Stability against breakup of charges (+3, −2, +3, −2) of masses (5, 5, 2, 1)

Four point charges move in continuous three-dimensional space, with H = Σ pᵢ²/2mᵢ + Σᵢ<ⱼ qᵢqⱼ/rᵢⱼ and ħ = 1. Particles 1 to 4 have charges +3, −2, +3, −2 and masses 5, 5, 2, 1. E is the bottom of the spectrum, at zero total momentum. Labels such as 12 name groups of particles. Is there a bound state, and by how much?

All bounds are rounded outwards (lower ones down, upper ones up). Percentages come from the printed numbers and, except the first trial function's, are rounded down.

By the HVZ theorem the continuum starts at the lowest breakup into two fragments. A trial energy proves binding only against lower bounds on those. A fragment with no attraction counts as 0, and a pair with attraction −g/r and ν = 1/mᵢ + 1/mⱼ has −g²/(2ν). Triples are bounded below by a verified local energy (Barta) or by their pairs. Upper bounds come from Gaussians or from their own breakups. Rounded outwards:
12: g = 6, ν = 0.4, energy −45
14: g = 6, ν = 1.2, energy −15
23: g = 6, ν = 0.7, energy [−25.715, −25.714]
34: g = 6, ν = 1.5, energy −12
123: [−45.073, −45.000], not shown to be below its pair 12
124: [−47.092, −46.975], at least 4.3% below its pair 12
134: [−15.026, −15.000], not shown to be below its pair 14
234: [−27.764, −27.676], at least 7.6% below its pair 23

The breakups are:
fragments | their charges | energy
12 + 34 | +1, +1 | −57
124 + 3 | −1, +3 | [−47.092, −46.975]
123 + 4 | +4, −2 | [−45.073, −45.000]
14 + 23 | +1, +1 | [−40.715, −40.714]
234 + 1 | −1, +3 | [−27.764, −27.676]
134 + 2 | +4, −2 | [−15.026, −15.000]
13 + 24 | +6, −4 | 0
The lowest is 12 + 34.

A first trial function is exp(−Σ aᵢⱼrᵢⱼ²), with a₁₂ = 64, a₁₄ = 0.048, a₂₃ = 0.14, a₃₄ = 4.5 and the rest zero. Its kinetic energy is (3/2)Σaν ≈ (3/2)(64 × 0.4 + 0.048 × 1.2 + 0.14 × 0.7 + 4.5 × 1.5) ≈ 48.8. Each ⟨1/r⟩ is √(8/(πΩ)), where Ω is the pair's resistance in a network of conductances aᵢⱼ: Ω₁₂ = 0.01562, Ω₁₃ = 5.342, Ω₁₄ = 5.450, Ω₂₃ = 5.335, Ω₂₄ = 5.442, Ω₃₄ = 0.2205. The potential energy is −6 × 12.77 + 9 × 0.6904 − 6 × 0.6836 − 6 × 0.6909 + 4 × 0.6841 − 6 × 3.398 ≈ −96.3. The total, about −47.5, is 17% short of −57.000.

Sums of such Gaussians, with every aᵢⱼ locally optimized as a random search adds terms, under a growing cap on their widths, give in ball arithmetic the upper bounds U. Margins are relative, and rounded down.
Gaussians | U | margin below −57.000 | seconds
1 | −48.0 | −15.8% | 0.1
3 | −54.9 | −3.69% | 0.3
8 | −56.6 | −0.702% | 0.8
20 | −56.844 | −0.274% | 1.9
60 | −56.910 | −0.158% | 4.0
200 | −56.972 | −0.0492% | 15

The best U stays 0.028 above the fragments' upper bound, with ⟨r₂₄⟩ = 42 in the last trial state. So no binding is found, though these bounds don't exclude it. A separate splitting of H into triples gives E ≥ −57.64, so the binding energy is at most 0.640.